Which excitation classes a density-matrix bound needs: singlet dichlorocarbene (CCl₂) with C–Cl1 at 2.5 Å, (6e, 6o)

The model geometry, chosen for the singlet, is C2v, with these bond lengths in Å: each C–Cl 1.72. Angle: Cl1–C–Cl2 109°. From there C–Cl1 is set to 2.5 Å, the pieces moving rigidly. H is the Coulomb Hamiltonian of 6 electrons in the 6 natural orbitals of a ¹A′ CASSCF/cc-pVDZ solution, with 17 inner orbitals (13 a′, 4 a″) kept full. This finite model is defined by its integrals in double precision, and its lower bounds say nothing about the continuum.

Orbitals (Cs labels; main atomic weights):
1 (a′): σ(C–Cl2); Cl2 3p 57%, C 2s 22%
2 (a′): on C; C 2s 62%, C 2p 27%
3 (a′): σ(C–Cl1); Cl1 3p 56%, C 2p 39%
4 (a′): σ*(C–Cl1); C 2p 57%, Cl1 3p 36%
5 (a″): C 2pπ
6 (a′): σ*(C–Cl2); C 2p 47%, Cl2 3p 35%

The determinant Φ with occupations |222000⟩ lies at −956.6751 hartree. E is H's lowest singlet eigenvalue, in millihartree (mEh) from there, and −E will be called the correlation energy. If operators are sorted by whether each index is filled or empty in Φ, which classes tighten the lower bound?

Energy bounds are rounded outwards (lower ones down, upper ones up). The gaps and percentages that follow come from the printed numbers.

⟨H⟩ is linear in the one- and two-electron density matrices (the moments), so its minimum under conditions that every state obeys is a lower bound, here certified in interval arithmetic. The minimizing moments are called the optimum. With annihilators a, occupations n = a†a and their total N, ⟨B†B⟩ ≥ 0 for any linear combination B of monomials aa (D), a†a† (Q) or a†a (G). For aaa (T1) or a†aa (T2), the three-electron terms cancel in ⟨B†B + BB†⟩ ≥ 0. The moments are spin-invariant, and obey the sum rules ⟨X(N − 6)⟩ = ⟨XS_z⟩ = 0 for X = 1 or a†a.

Full CI (100 ¹A′ functions) gives a state Ψ with the leading weights |222000⟩ 0.860, |220200⟩ 0.088, |202020⟩ 0.017, |211020⟩ 0.0078, |022002⟩ 0.0066, |121101⟩ 0.0029 and occupations 1.976, 1.936, 1.799, 0.198, 0.061, 0.030. Ψ proves E ≤ −97.6957 and is numerically exact, so a lower bound's gap to that is its own slack. DQG gives E ≥ −105.93 in 0.05 s, a gap of 8.2343 mEh, or 8.4% of the correlation energy.

Write o for an annihilator on the filled orbitals 1, 2 and 3, and v for one on the empty 4, 5 and 6. The column Φ has ⟨B†B⟩, or ⟨B†B + BB†⟩, in Φ for a monomial B on distinct spin orbitals. Moments are uncertified. Barring one class of monomials from the B of DQG gives:
class | monomials | Φ | E ≥ without it | factor on the gap
oo (D) | C(6,2) = 15 | 1 | −108.69 | ×1.34
ov (D) | 6×6 = 36 | 0 | −106.76 | ×1.10
vv (D) | C(6,2) = 15 | 0 | −109.51 | ×1.43
o†o† (Q) | C(6,2) = 15 | 0 | −122.7 | ×3.04
o†v† (Q) | 6×6 = 36 | 0 | −114.23 | ×2.01
v†v† (Q) | C(6,2) = 15 | 1 | −122.5 | ×3.01
o†o (G) | 6×6 = 36 | 0 | −136.6 | ×4.72
o†v (G) | 6×6 = 36 | 0 | −179.4 | ×9.92
v†o (G) | 6×6 = 36 | 1 | −169.7 | ×8.74
v†v (G) | 6×6 = 36 | 0 | −121.1 | ×2.84

Without vv, the optimum violates D, for example on orbitals 3 [σ(C–Cl1)], 4 [σ*(C–Cl1)] and 5 [C 2pπ]. Take B₁ = a₃↓a₃↑, B₂ = a₄↓a₄↑ and B₃ = a₅↓a₅↑.
rounded mean of | Ψ | optimum
B₁†B₁ = n₃↑n₃↓ | 0.892 | 0.879
B₂†B₂ = n₄↑n₄↓ | 0.097 | 0.102
B₃†B₃ = n₅↑n₅↓ | 0.030 | 0.035
B₁†B₂ = a†₃↑a†₃↓a₄↓a₄↑ | −0.286 | −0.286
B₁†B₃ = a†₃↑a†₃↓a₅↓a₅↑ | −0.033 | −0.047
B₂†B₃ = a†₄↑a†₄↓a₅↓a₅↑ | 0.012 | −0.056
For B = B₁ + 2B₂ + 2B₃, the last column gives ⟨B†B⟩ = 0.879 + 4×0.102 + 4×0.035 − 4×0.286 − 4×0.047 − 8×0.056 = −0.353, against 0.220 in Ψ.

Without o†o†, the optimum violates Q, for example on orbitals 2 [on C], 3 [σ(C–Cl1)] and 4 [σ*(C–Cl1)]. Take B₁ = a†₄↑a†₄↓, B₂ = a†₃↑a†₃↓ and B₃ = a†₂↑a†₂↓.
rounded mean of | Ψ | optimum
B₁†B₁ = (1−n₄↑)(1−n₄↓) = 1 − n₄↑ − n₄↓ + n₄↑n₄↓ | 0.899 | 0.865
B₂†B₂ = (1−n₃↑)(1−n₃↓) = 1 − n₃↑ − n₃↓ + n₃↑n₃↓ | 0.094 | 0.101
B₃†B₃ = (1−n₂↑)(1−n₂↓) = 1 − n₂↑ − n₂↓ + n₂↑n₂↓ | 0.024 | 0.032
B₁†B₂ = a₄↓a₄↑a†₃↑a†₃↓ = a†₃↑a†₃↓a₄↓a₄↑ | −0.286 | −0.289
B₁†B₃ = a₄↓a₄↑a†₂↑a†₂↓ = a†₂↑a†₂↓a₄↓a₄↑ | −0.039 | −0.129
B₂†B₃ = a₃↓a₃↑a†₂↑a†₂↓ = a†₂↑a†₂↓a₃↓a₃↑ | 0.016 | −0.027
For B = B₁ + 2B₂ + 2B₃, the last column gives ⟨B†B⟩ = 0.865 + 4×0.101 + 4×0.032 − 4×0.289 − 4×0.129 − 8×0.027 = −0.491, against 0.199 in Ψ.

Without o†v, the optimum violates G, for example on orbitals 1 [σ(C–Cl2)], 3 [σ(C–Cl1)], 4 [σ*(C–Cl1)] and 6 [σ*(C–Cl2)]. Take B₁ = a†₄↓a₃↓, B₂ = a†₃↑a₄↑ and B₃ = a†₁↑a₆↑.
rounded mean of | Ψ | optimum
B₁†B₁ = n₃↓(1−n₄↓) = n₃↓ − n₃↓n₄↓ | 0.895 | 0.829
B₂†B₂ = (1−n₃↑)n₄↑ = n₄↑ − n₃↑n₄↑ | 0.095 | 0.142
B₃†B₃ = (1−n₁↑)n₆↑ = n₆↑ − n₁↑n₆↑ | 0.010 | 0.051
B₁†B₂ = a†₃↓a₄↓a†₃↑a₄↑ = a†₃↑a†₃↓a₄↓a₄↑ | −0.286 | −0.328
B₁†B₃ = a†₃↓a₄↓a†₁↑a₆↑ = −a†₁↑a†₃↓a₆↑a₄↓ | −0.030 | −0.167
B₂†B₃ = a†₄↑a₃↑a†₁↑a₆↑ = −a†₁↑a†₄↑a₆↑a₃↑ | 0.012 | −0.012
For B = B₁ + 2B₂ + 2B₃, the last column gives ⟨B†B⟩ = 0.829 + 4×0.142 + 4×0.051 − 4×0.328 − 4×0.167 − 8×0.012 = −0.475, against 0.147 in Ψ.

Now add one three-index class to DQG. An eigenvalue is the least value of a condition's mean square over B with coefficients of norm 1, here at the DQG optimum (– if above −10⁻⁵).
class | monomials | Φ | eigenvalue | E ≥ | gap closed
ooo (T1) | C(6,3) = 20 | 1 | – | −105.93 | 0%
oov (T1) | C(6,2)×6 = 90 | 0 | −0.0075 | −104.72 | 15%
ovv (T1) | 6×C(6,2) = 90 | 0 | −0.0082 | −104.66 | 15%
vvv (T1) | C(6,3) = 20 | 1 | – | −105.93 | 0%
o†oo (T2) | 6×C(6,2) = 90 | 0 | −0.0061 | −105.44 | 6.0%
o†ov (T2) | 6×6×6 = 216 | 0 | −0.0078 | −104.66 | 15%
o†vv (T2) | 6×C(6,2) = 90 | 1 | – | −105.93 | 0%
v†oo (T2) | 6×C(6,2) = 90 | 1 | – | −105.93 | 0%
v†ov (T2) | 6×6×6 = 216 | 0 | −0.0084 | −104.80 | 14%
v†vv (T2) | 6×C(6,2) = 90 | 0 | −0.0027 | −105.84 | 1.1%

Within ovv, the DQG optimum violates T1, for example on orbitals 1 [σ(C–Cl2)], 2 [on C], 4 [σ*(C–Cl1)] and 5 [C 2pπ]. Take B₁ = a₅↑a₄↑a₁↓ and B₂ = a₅↑a₄↑a₂↓ (braces are anticommutators).
rounded mean of | Ψ | DQG
{B₁†, B₁} = n₁↓n₄↑n₅↑ + (1−n₁↓)(1−n₄↑)(1−n₅↑) = 1 − n₁↓ − n₄↑ − n₅↑ + n₁↓n₄↑ + n₁↓n₅↑ + n₄↑n₅↑ | 0.0107 | 0.0056
{B₂†, B₂} = n₂↓n₄↑n₅↑ + (1−n₂↓)(1−n₄↑)(1−n₅↑) | 0.0040 | 0.0026
{B₁†, B₂} = [n₄↑n₅↑ − (1−n₄↑)(1−n₅↑)]a†₁↓a₂↓ = −(1 − n₄↑ − n₅↑)a†₁↓a₂↓ | 0.0046 | 0.0071
In the last column the cross term's size exceeds the Cauchy–Schwarz limit √(0.0056×0.0026) = 0.0038. For B = B₁ − B₂, ⟨B†B + BB†⟩ = 0.0056 + 0.0026 − 2×0.0071 = −0.0060, against 0.0055 in Ψ. Alone, this 2×2 block gives E ≥ −105.85, closing 1.0% of the gap.

Two classes in the same B also bring their cross terms. The best six of the 21 pairs within T1 or T2:
pair | their separate shares | E ≥ | gap closed
o†ov with v†ov | 15% and 14% | −102.01 | 48%
oov with ovv | 15% and 15% | −102.85 | 37%
o†oo with o†ov | 6.0% and 15% | −103.03 | 35%
o†ov with v†oo | 15% and 0% | −103.26 | 32%
o†ov with v†vv | 15% and 1.1% | −103.30 | 32%
oov with vvv | 15% and 0% | −103.35 | 31%

Across o†ov and v†ov, the DQG optimum violates T2, for example on orbitals 1 [σ(C–Cl2)], 3 [σ(C–Cl1)], 4 [σ*(C–Cl1)] and 6 [σ*(C–Cl2)]. Take B₁ = a†₆↓a₄↑a₁↑, B₂ = a†₃↓a₄↑a₃↑ and B₃ = a†₄↓a₄↑a₃↑.
rounded mean of | Ψ | DQG
{B₁†, B₁} = n₁↑n₄↑(1−n₆↓) + (1−n₁↑)(1−n₄↑)n₆↓ = n₆↓ + n₁↑n₄↑ − n₁↑n₆↓ − n₄↑n₆↓ | 0.1029 | 0.1009
{B₂†, B₂} = n₃↑(1−n₃↓)n₄↑ + (1−n₃↑)n₃↓(1−n₄↑) | 0.0063 | 0.0090
{B₃†, B₃} = n₃↑n₄↑(1−n₄↓) + (1−n₃↑)(1−n₄↑)n₄↓ | 0.0014 | 0.0026
{B₁†, B₂} = −[n₄↑ + (1−n₄↑)]a†₁↑a†₃↓a₆↓a₃↑ = −a†₁↑a†₃↓a₆↓a₃↑ | 0.0000 | 0.0006
{B₁†, B₃} = −[n₄↑ + (1−n₄↑)]a†₁↑a†₄↓a₆↓a₃↑ = −a†₁↑a†₄↓a₆↓a₃↑ | 0.0072 | 0.0149
{B₂†, B₃} = −[n₃↑n₄↑ − (1−n₃↑)(1−n₄↑)]a†₄↓a₃↓ = (1 − n₃↑ − n₄↑)a†₄↓a₃↓ | −0.0003 | −0.0044
For B = B₁ − 2B₂ − 5B₃, the last column gives ⟨B†B + BB†⟩ = 0.1009 + 4×0.0090 + 25×0.0026 − 4×0.0006 − 10×0.0149 − 20×0.0044 = −0.0375, against 0.0851 in Ψ. Alone, this 3×3 block gives E ≥ −105.91, closing 0.2% of the gap.

Across oov and ovv, the DQG optimum violates T1, for example on orbitals 1 [σ(C–Cl2)], 2 [on C], 3 [σ(C–Cl1)], 4 [σ*(C–Cl1)] and 5 [C 2pπ]. Take B₁ = a₅↑a₄↓a₁↑, B₂ = a₅↑a₃↓a₂↑ and B₃ = a₅↑a₄↓a₂↑.
rounded mean of | Ψ | DQG
{B₁†, B₁} = n₁↑n₄↓n₅↑ + (1−n₁↑)(1−n₄↓)(1−n₅↑) = 1 − n₁↑ − n₄↓ − n₅↑ + n₁↑n₄↓ + n₁↑n₅↑ + n₄↓n₅↑ | 0.0107 | 0.0077
{B₂†, B₂} = n₂↑n₃↓n₅↑ + (1−n₂↑)(1−n₃↓)(1−n₅↑) | 0.0064 | 0.0067
{B₃†, B₃} = n₂↑n₄↓n₅↑ + (1−n₂↑)(1−n₄↓)(1−n₅↑) | 0.0040 | 0.0042
{B₁†, B₂} = [n₅↑ + (1−n₅↑)]a†₁↑a†₄↓a₃↓a₂↑ = a†₁↑a†₄↓a₃↓a₂↑ | 0.0002 | 0.0006
{B₁†, B₃} = [n₄↓n₅↑ − (1−n₄↓)(1−n₅↑)]a†₁↑a₂↑ = −(1 − n₄↓ − n₅↑)a†₁↑a₂↑ | 0.0046 | 0.0061
{B₂†, B₃} = [n₂↑n₅↑ − (1−n₂↑)(1−n₅↑)]a†₃↓a₄↓ = −(1 − n₂↑ − n₅↑)a†₃↓a₄↓ | −0.0001 | −0.0036
For B = B₁ − B₂ − 2B₃, the last column gives ⟨B†B + BB†⟩ = 0.0077 + 0.0067 + 4×0.0042 − 2×0.0006 − 4×0.0061 − 4×0.0036 = −0.0088, against 0.0139 in Ψ. Alone, this 3×3 block gives E ≥ −105.91, closing 0.2% of the gap.

From the best pair, classes are added according to the eigenvalue that they expose at the last optimum.
added | eigenvalue | spin-adapted operators | E ≥ | gap over −E | DQG gap closed | seconds
o†ov, v†ov | −0.0093 | 162 | −102.01 | 4.4% | 48% | 0.1
v†oo | −0.0032 | 198 | −100.54 | 2.9% | 65% | 0.2
v†vv | −0.0031 | 234 | −99.376 | 1.7% | 80% | 0.2
o†vv | −0.0020 | 270 | −98.958 | 1.3% | 85% | 0.2
o†oo | −0.0013 | 306 | −97.8859 | 0.19% | 98% | 0.4
ooo, oov, ovv, vvv | not calculated | 396 | −97.8857 | 0.19% | 98% | 0.5

With 41% of the operators, o†ov and v†ov bring 49% of what all of T1 and T2 bring.